Temple's bound for Li₂H₅¹⁰⁺ as a piece of the square lattice

Nuclei 1–7, of charges 3, 1, 1, 1, 1, 1, 3, are fixed in the xy plane at (0,0), (0,1), (1,1), (1,2), (2,2), (3,2) and (3,3), in units of 0.6. An electron in ℝ³, at distances r₁, …, r₇ from them, has H = −½Δ − 3/r₁ − 1/r₂ − … − 1/r₆ − 3/r₇ in atomic units. We enclose its ground energy E from a trial function's mean ⟨H⟩ and variance σ².

Bounds are rounded outwards (lower ones down, upper ones up), and gaps come from the printed numbers. Each basis's ⟨H⟩ and Eckart's numerator are rounded up, and ρ and Eckart's denominator down.

The point group is Cs, and no two sites are equivalent. The distances, which the sums use unrounded, are
site | to 1 | to 2 | to 3 | to 4 | to 5 | to 6 | to 7 | others' charge/distance, summed | ⟨H⟩ in its 1s orbital
1 | 0 | 0.6 | 0.849 | 1.34 | 1.70 | 2.16 | 2.55 | 5.82 | −10.2
2 | 0.6 | 0 | 0.6 | 0.849 | 1.34 | 1.90 | 2.16 | 10.5 | −7.18
3 | 0.849 | 0.6 | 0 | 0.6 | 0.849 | 1.34 | 1.70 | 10.6 | −7.58
4 | 1.34 | 0.849 | 0.6 | 0 | 0.6 | 1.2 | 1.34 | 9.82 | −7.43
5 | 1.70 | 1.34 | 0.849 | 0.6 | 0 | 0.6 | 0.849 | 10.6 | −7.58
6 | 2.16 | 1.90 | 1.34 | 1.2 | 0.6 | 0 | 0.6 | 10.2 | −7.07
7 | 2.55 | 2.16 | 1.70 | 1.34 | 0.849 | 0.6 | 0 | 5.82 | −10.2

The ground state has no node, so the group leaves it unchanged, and all trial functions below are invariant too. If ρ is at most the next level of that symmetry, then ⟨(H−E)(H−ρ)⟩ ≥ 0, so E ≥ ⟨H⟩ − σ²/(ρ − ⟨H⟩) once ⟨H⟩ < ρ. Birman–Schwinger with N Sturmian shells on each of the 7 sites and a bounded tail certifies these floors under the first three such levels:
N | lowest | second | third | time
2 | −16.5 | −16.5 | −11.9 | 30 ms
4 | −12.3 | −12.2 | −9.52 | 60 ms
6 | −11.3 | −11.1 | −9.02 | 0.2 s
8 | −11.1 | −10.8 | −8.83 | 1.0 s
9 | −11.03 | −10.73 | −8.782 | 2.2 s
So take ρ = −10.8.

Now give each site Gaussians with exponents 0.15×2.5ʲ, j = 0–31 for s, 1–10 for p, 1–6 for d and 2–4 for f, and keep their combinations of that symmetry; the interval integrals take 29 s. Temple uses the Ritz vector, and Lehmann's bound is Temple's maximized over the basis, which grows in j or in angular momentum, whichever gives the smaller σ². The split is the percentage of σ² within 0.05 of a site, from 0.05 to 0.5, and beyond 0.5 (uncertified).
basis | size | ⟨H⟩ | σ² ≤ | split | Temple | Lehmann | its gap/(−E)
s, j≤3 | 28 | −10.51 | 11.9 | 38/53/9 | none | none | –
s, j≤6 | 49 | −10.87 | 11.5 | 84/15/1 | −175.2 | −161.0 | 1374%
s, j≤10 | 77 | −10.88 | 2.87 | 78/19/3 | −46.8 | −43.3 | 297%
s, j≤15 | 112 | −10.88 | 0.874 | 29/60/11 | −21.9 | −20.7 | 90%
sp, j≤15 | 252 | −10.92 | 0.274 | 89/9/2 | −13.3 | −13.1 | 20%
sp, j≤20 | 287 | −10.924 | 0.0560 | 45/45/10 | −11.38 | −11.35 | 3.9%
spd, j≤20 | 413 | −10.925 | 0.0254 | 96/3/1 | −11.13 | −11.13 | 1.9%
spd, j≤25 | 448 | −10.9251 | 0.00347 | 74/19/7 | −10.953 | −10.951 | 0.24%
spd, j≤31 | 490 | −10.92519 | 0.00114 | 21/58/21 | −10.9343 | −10.9328 | 0.070%
spdf, j≤31 | 574 | −10.92519 | 0.000571 | 33/52/15 | −10.9298 | −10.9294 | 0.039%
In the last row Temple's bound is 0.000571/0.125 ≈ 0.0046 under ⟨H⟩, and beats the Sturmian floor −11.03.

Raising the top exponent from 1.4×10⁷ to 1.3×10⁹ divides σ² by 7.3 and lifts Temple's bound by 0.18, while the unrounded ⟨H⟩ moves by less than 10⁻⁹. A missing cusp costs variance in proportion to (charge × ψ)² at the site. The best ψ has |ψ| = 1.8 at {1}, |ψ| = 0.77 at {2}, |ψ| = 0.73 at {3}, |ψ| = 0.51 at {4}, |ψ| = 0.65 at {5}, |ψ| = 0.60 at {6} and |ψ| = 1.5 at {7}, which, counting every site, predicts shares of 57%, 1%, 1%, <1%, 1%, 1% and 39% (rounded to total 100%); within 0.05 of the sites, the row spd, j≤20 has 56%, 1%, 1%, <1%, 1%, 1% and 40% (rounded to total 100%).

Leaving out some of the 574 functions moves the two unrounded bounds as follows:
left out | ⟨H⟩ rises by | Lehmann falls by
j>10 | 6.1×10⁻⁵ | 17
exponents up to 0.375 | 4.2×10⁻⁶ | 0.00057
p | 0.00090 | 0.49
d | 0.00055 | 0.16
f | 7.9×10⁻⁶ | 0.0033
those on {1} | 0.075 | 29
those on {2} | 0.0033 | 1.8
those on {3} | 0.0031 | 2.2
those on {4} | 0.0012 | 1.1
those on {5} | 0.0020 | 1.4
those on {6} | 0.0017 | 0.66
those on {7} | 0.051 | 1.3

The second level's floor from N = 6, −11.1, is under E itself and can't serve as ρ. Lehmann's method with two levels under ρ = −8.79 gives E ≥ −10.9255. Its floor for the second level of this symmetry, with the second Ritz value, puts that level in [−10.58782, −10.58745], which is [0.33737, 0.33805] above E. By Eckart's inequality, at most (⟨H⟩ − E)/(ρ − E) ≤ 0.00031/0.125 ≤ 0.0025 of the last Ritz vector's squared norm lies outside the true state. Altogether −10.9255 ≤ E ≤ −10.92519.